Moment bounds for a linear bridge between formally e_g² and e_g³ ions

The cluster has five orbitals and seven electrons, with model parameters in eV:
- ion A: orbitals z² and x²−y² at ε = −3.4, with z² raised by 1; U = 5, J = 0.8
- ligand L: orbital z at ε = −4; U = 4
- ion B: orbitals z² and x²−y² at ε = −6, with x²−y² raised by 1; U = 5, J = 0.8
Each atom has Σ εᵢnᵢ + U Σ nᵢ↑nᵢ↓, plus Kanamori's (U − 5J/2)nᵢnⱼ − 2J Sᵢ·Sⱼ + J(c†ᵢ↑c†ᵢ↓cⱼ↓cⱼ↑ + h.c.) for each pair of its orbitals. The hopping −t Σσ (c†ᵢσ cⱼσ + h.c.) has t = 0.8 for A(z²)–L(z) and B(z²)–L(z).

E(S) is this finite model's lowest energy with total spin S, measured from −13.2 eV, the rounded minimum without hopping. Do high-degree operators on single atoms or bilinears between atoms give the better lower bound?

Bounds are rounded outwards (lower ones down, upper ones up). Gaps and percentages come from the printed numbers, and those marked ≤ are rounded up.

Writing n(s) for n electrons with spin s, the interacting atoms have these lowest energies at and near their fillings:
- A: 1(1/2) at −3.4; 2(0) at −2.081; 2(1) at −3.2; 3(1/2) at 1.8
- L: 0(0) at 0; 1(1/2) at −4; 2(0) at −4
- B: 2(0) at −7.281; 2(1) at −8.4; 3(1/2) at −6; 4(0) at 0

Without hopping, a lowest state has 2(1) on A, 2(0) on L and 3(1/2) on B, at −3.2 − 4 − 6. With it, numerical eigenvectors give E(1/2) ≤ −0.10714 and E(3/2) ≤ −0.10783. For certified lower bounds we minimize ⟨H⟩ over symmetric moments that make ⟨X†Y⟩ positive semidefinite for X and Y in one list for the whole cluster, in a state annihilated by Σnᵢ − 7, by the total Sᶻ − S and S⁺, and by operators that lead to an impossible sector. The list always has 1, c, c† and the bilinears within each atom.

One route adds the bilinears between atoms, which gives the D, Q and G conditions. The other makes each interacting atom's density matrix positive, and adds the spin-½ parts of its cubic operators c†cc and quintic ones c†c†ccc, with adjoints, in which just one orbital, a hopping one, appears an odd number of times. For example, with A's orbitals numbered in order, the commutator of c₁↑ with that atom's energy is −2.4c₁↑ + 5n₁↓c₁↑ + 2.6n₂↑c₁↑ + 3.4n₂↓c₁↑ − 0.8S⁻₂c₁↓ + 0.8c†₁↓c₂↓c₂↑. Spin dressing adds Sᶻc↑ + S⁻c↓, with an ion's spin and another atom's hopping electron.

constraints | moments for each S | seconds | E(1/2) ≥ | E(3/2) ≥ | gap/|E(1/2)|
atomic density matrices | 91, 91 | 0.3 | −0.1468 | −0.10784 | 37%
those + cubic | 175, 175 | 0.8 | −0.1162 | −0.10784 | 8.5%
those + cubic + quintic | 319, 319 | 1.7 | −0.1162 | −0.10784 | 8.5%
DQG | 165, 165 | 0.5 | −0.10715 | −0.10784 | ≤0.01%
DQG + atomic density matrices | 175, 175 | 0.6 | −0.10715 | −0.10784 | ≤0.01%
both routes | 367, 367 | 1.1 | −0.10715 | −0.10784 | ≤0.01%
both + spin dressing | 459, 459 | 1.9 | −0.10715 | −0.10784 | ≤0.01%

For the doublet, which hopping takes down to −0.107 eV, DQG ends within 0.01 meV, while the atomic route leaves 9.06 meV. The trial states put the doublet 0.69 meV above the quartet, and the table proves at least 0.68 meV. These are some uncertified optimal moments for S = 1/2, each rounded on its own, where a hop is Σσ (c†c + h.c.).

mean of | first row | with cubic | DQG | last row | trial state, symmetrized
electrons in A(z²) | 1.000 | 1.013 | 1.018 | 1.018 | 1.018
electrons in A(x²−y²) | 1.034 | 1.009 | 1.000 | 1.000 | 1.000
electrons in L(z) | 1.966 | 1.979 | 1.982 | 1.982 | 1.982
electrons in B(z²) | 1.978 | 1.999 | 2.000 | 2.000 | 2.000
electrons in B(x²−y²) | 1.022 | 1.000 | 1.000 | 1.000 | 1.000
spin squared on A | 1.958 | 1.972 | 1.977 | 1.977 | 1.977
spin squared on B | 0.750 | 0.751 | 0.750 | 0.750 | 0.750
hop A(z²)–L(z) | 0.367 | 0.288 | 0.263 | 0.263 | 0.263
hop L(z)–B(z²) | 0.054 | 0.010 | 0.006 | 0.006 | 0.006
spin product of A and B | −0.982 | −0.986 | −0.991 | −0.991 | −0.991

Scaling every hopping changes the comparison as follows, leaving out S = 3/2 (within 1 meV throughout).

S | factor | E(S) ≤ | with cubic | gap | DQG | gap
1/2 | 0.25 | −0.006668 | −0.00707 | 6.0% | −0.006669 | ≤0.02%
1/2 | 0.5 | −0.026699 | −0.0285 | 6.7% | −0.026700 | ≤0.01%
1/2 | 2 | −0.43165 | −0.5218 | 21% | −0.43179 | 0.032%
1/2 | 4 | −3.0725 | −3.262 | 6.2% | −3.0940 | 0.70%